The bottom of a frustrated band on an infinite decorated chain of four sites per cell

The operator cᵢ† puts a particle on site i. H is the sum of h over all shifts of the site numbers by multiples of 4. Enclose the lowest one-particle energy E₀ for
  (a) h = (−c₁†c₂ − c₁†c₃ + c₁†c₅ − c₂†c₄ + c₂†c₇ − c₄†c₇ − c₄†c₈ + h.c.) + 2c₁†c₁ + 2c₂†c₂
  (b) h = (−c₁†c₂ − c₁†c₃ + c₁†c₅ − c₂†c₄ + c₂†c₇ − c₄†c₇ + c₄†c₈ + h.c.) − c₁†c₁
  (c) h = (2c₁†c₂ + 2c₁†c₃ + c₁†c₅ + c₂†c₄ + c₂†c₇ − c₄†c₇ − c₄†c₈ + h.c.) + 2c₂†c₂ − c₃†c₃ − c₄†c₄
  (d) h = (2c₁†c₂ − c₁†c₃ − c₁†c₅ − c₂†c₄ − c₂†c₇ − c₄†c₇ + 2c₄†c₈ + h.c.) + 2c₁†c₁ + c₂†c₂ + 2c₃†c₃ + c₄†c₄

Bounds are rounded outwards (lower ones down, upper ones up). Percentages come from the rounded numbers as printed.

(a) For amplitudes that gain a phase z = exp(ik) per cell, H becomes
  [2 + z + z⁻¹, −1, −1, 0]
  [−1, 2, z, −1]
  [−1, z⁻¹, 0, −z⁻¹]
  [0, −1, −z, −z − z⁻¹]
Making every hopping negative can only lower E₀, as replacing ψ by |ψ| shows. The least ratio Hψ/ψ of any positive ψ is then a lower bound (Barta). With all hoppings negative and z = 1, (2, 2, 3, 5) goes to (−5, −6, −9, −15), so E₀ ≥ −3.

With the true signs, and x = cos k in [−1, 1], the leading minors of H + 2.6 are
  2x + 4.6 ≥ 2.6, least at x = −1
  9.2x + 20.16 ≥ 10.96, least at x = −1
  23.92x + 43.216 ≥ 19.296, least at x = −1
  −47.84x² − 36.64x + 90.4416 ≥ 5.9616, least at x = 1
The last is never negative and the others are positive, so by Sylvester's criterion E₀ ≥ −2.6. But det(H + 2.5) = −45x² − 34x + 77.3125 is −1.6875 at x = 1, so a level lies below −2.5.

Hence −2.6 ≤ E₀ ≤ −2.5, a gap of 2.9% of the upper bound's depth below the spectrum's mean (at 1). Numerically (uncertified) E₀ ≈ −2.5235, so the lower bound has 77% of the slack.

(b) Now H(z) is
  [−1 + z + z⁻¹, −1, −1, 0]
  [−1, 0, z, −1]
  [−1, z⁻¹, 0, −z⁻¹]
  [0, −1, −z, z + z⁻¹]
With all hoppings negative and z = 1, (2, 1, 1, 1) goes to (−8, −4, −4, −4), so E₀ ≥ −4.

With the true signs, the leading minors of H + 3.8 are
  2x + 2.8 ≥ 0.8, least at x = −1
  7.6x + 9.64 ≥ 2.04, least at x = −1
  28.88x + 30.032 ≥ 1.152, least at x = −1
  57.76x² + 156.608x + 100.4416 ≥ 1.5936, least at x = −1
So E₀ ≥ −3.8. But det(H + 3.7) = 54.76x² + 142.232x + 86.8131 is −0.6589 at x = −1, so a level lies below −3.7.

Hence −3.8 ≤ E₀ ≤ −3.7, a gap of 2.9% of the upper bound's depth below the spectrum's mean (at −1/4). Numerically E₀ ≈ −3.7321, so the lower bound has 68% of the slack.

(c) Now H(z) is
  [z + z⁻¹, 2, 2, 0]
  [2, 2, z, 1]
  [2, z⁻¹, −1, −z⁻¹]
  [0, 1, −z, −1 − z − z⁻¹]
With all hoppings negative and z = 1, (9, 5, 8, 7) goes to (−44, −23, −38, −34), so E₀ ≥ −44/9 ≥ −4.89.

With the true signs, the leading minors of H + 4.5 are
  2x + 4.5 ≥ 2.5, least at x = −1
  13x + 25.25 ≥ 12.25, least at x = −1
  51.5x + 57.875 ≥ 6.375, least at x = −1
  −103x² + 48.5x + 156.5625 ≥ 5.0625, least at x = −1
So E₀ ≥ −4.5. But det(H + 4.4) = −99.04x² + 48.48x + 133.3696 is −14.1504 at x = −1, so a level lies below −4.4.

Hence −4.5 ≤ E₀ ≤ −4.4, a gap of 2.3% of the upper bound's depth below the spectrum's mean (at 0). Numerically E₀ ≈ −4.4747, so the upper bound has 75% of the slack.

(d) Now H(z) is
  [2 − z − z⁻¹, 2, −1, 0]
  [2, 1, −z, −1]
  [−1, −z⁻¹, 2, −z⁻¹]
  [0, −1, −z, 1 + 2z + 2z⁻¹]
With all hoppings negative and z = 1, (3, 4, 3, 9) goes to (−11, −14, −10, −34), so E₀ ≥ −34/9 ≥ −3.78.

With the true signs, the leading minors of H + 3.6 are
  −2x + 5.6 ≥ 3.6, least at x = 1
  −9.2x + 21.76 ≥ 12.56, least at x = 1
  −45.52x + 111.656 ≥ 66.136, least at x = 1
  −182.08x² + 265.632x + 450.2976 ≥ 2.5856, least at x = −1
So E₀ ≥ −3.6. But det(H + 3.5) = −174x² + 248.75x + 407.5625 is −15.1875 at x = −1, so a level lies below −3.5.

Hence −3.6 ≤ E₀ ≤ −3.5, a gap of 2.0% of the upper bound's depth below the spectrum's mean (at 3/2). Numerically E₀ ≈ −3.5861, so the upper bound has 86% of the slack.